Three electrons on a ring with a barrier

Three electrons (ħ = m = 1) move in the continuum on a ring of circumference 8, with −4 ≤ x ≤ 4, in the potential v(x) = 2χ[−0.5, 0.5], where χ is 1 on its interval and 0 elsewhere. They have the softened Coulomb repulsion w(r) = 1/√(r² + 0.25) along the chord r = (8/π)|sin(πΔx/8)|. E is the lowest doublet without flux. What does a flux Φ of half a quantum do?

Bounds, including those on w and one-electron levels, are rounded outwards (lower ones down, upper ones up). Tabulated gaps come from the printed numbers.

The lowest one-electron levels are:
Φ | orbital | free wavenumber | energy to first order in v | certified at least
0 | 1 | 0 | 0 + 0.250 | 0.071
0 | 2, 3 | ±(1/4)π | 0.308 + 0.250 ± 0.225 | 0.327, 0.629
0 | 4, 5 | ±(1/2)π | 1.234 + 0.250 ± 0.159 | 1.305, 1.693
½ | 1, 2 | ±(1/8)π | 0.077 + 0.250 ± 0.244 | 0.081, 0.283
½ | 3, 4 | ±(3/8)π | 0.694 + 0.250 ± 0.196 | 0.735, 1.102
Dropping w gives E ≥ 2 × 0.071 + 0.327 = 0.469, and w ≥ w(8/π) ≥ 0.385 for each of three pairs raises that to 1.624.

A preliminary trial state gives E ≤ 2.38. Bazley's inequality w ≥ P[P(w + c)⁻¹P]⁻¹P − c holds for any projection P and shift c > 0. If P keeps the orbital products with energy under the cutoff 2.38 + 3c, all others stay at or above 2.38, and a finite matrix gives the bound. Projected singly, the pairs in the orbitals (1,1,2), even or odd under exchange, would trade means for harmonic means:
pair | number | ⟨w⟩ | 1/⟨1/(w + 0.05)⟩ − 0.05
(1,1) even | 1 | 0.868 | 0.669
(1,2) odd | 1.5 | 0.760 − 0.274 ≈ 0.486 | 0.458
(1,2) even | 0.5 | 0.760 + 0.274 ≈ 1.034 | 0.823
First order is about 0.469 + 0.868 + 1.5 × 0.486 + 0.5 × 1.034 ≈ 2.583. The cutoff 2.53 keeps 22 doublets and gives 2.343. The best trial state's main configurations in the first eight orbitals have these uncertified weights.
orbitals | energy | in that matrix's lowest state | in the best trial state
(1,1,2) | 2 × 0.071 + 0.327 = 0.469 | 0.8624 | 0.8303
(1,2,3) | 0.071 + 0.327 + 0.629 = 1.027 | 0.0816 | 0.0879
(2,3,3) | 0.327 + 2 × 0.629 = 1.585 | 0.0256 | 0.0347
(1,1,4) | 2 × 0.071 + 1.305 = 1.447 | 0.0160 | 0.0183
(1,3,4) | 0.071 + 0.629 + 1.305 = 2.005 | 0.0070 | 0.0096
(1,2,5) | 0.071 + 0.327 + 1.693 = 2.091 | 0.0061 | 0.0087
(2,4,4) | 0.327 + 2 × 1.305 = 2.937 | left out | 0.0026
all others | – | 0.0013 | 0.0079

Rayleigh–Ritz gives upper bounds, and gaps are relative to w's effect, 1.91.
c | cutoff | states | lower | upper | gap | time
0.05 | 2.53 | 22 | 2.343 | 2.400 | 3.0% | 60 ms
0.7 | 4.48 | 59 | 2.367 | 2.380 | 0.68% | 70 ms
2 | 8.38 | 166 | 2.3737 | 2.3756 | 0.099% | 0.11 s
5 | 17.38 | 562 | 2.37491 | 2.37512 | 0.011% | 0.46 s
10 | 32.38 | 1454 | 2.375028 | 2.375071 | 0.0023% | 3.0 s
At the fixed cutoff 17.38, c = 0.25 gives 2.37435, c = 2.5 gives 2.37480, c = 5 gives 2.37491 and c = 5.5 gives only the omitted states' 17.38 − 3 × 5.5 = 0.88. Altogether 2.375028 ≤ E ≤ 2.375071. Even without w, the enclosures of the orbital energies would leave a gap of 1.4×10⁻⁵.

The same method encloses the other states.
state | bound without w | main orbitals and weight | lower | upper | minus E
lowest quartet at Φ = 0 | 1.027 | (1,2,3), 98% | 2.580464 | 2.580511 | [0.205393, 0.205483]
lowest doublet at Φ = ½ | 0.445 | (1,1,2), 83% | 2.350718 | 2.350765 | [−0.024353, −0.024263]
lowest quartet at Φ = ½ | 1.099 | (1,2,3), 98% | 2.649837 | 2.649875 | [0.274766, 0.274847]
The flux lowers the ground state by between 0.024263 and 0.024353. The ground state is a doublet at both fluxes.

Other repulsions give:
w | ground state at Φ = 0 | at Φ = ½ | shift
0.1/√(r² + 0.25) | doublet [0.67852, 0.67856] | doublet [0.65549, 0.65553] | [−0.02307, −0.02299]
0.25/√(r² + 0.25) | doublet [0.98250, 0.98258] | doublet [0.95946, 0.95954] | [−0.02312, −0.02296]
0.5/√(r² + 0.25) | doublet [1.46790, 1.46803] | doublet [1.44473, 1.44486] | [−0.02330, −0.02304]
1.5/√(r² + 0.25) | doublet [3.22036, 3.22056] | doublet [3.19441, 3.19462] | [−0.02615, −0.02574]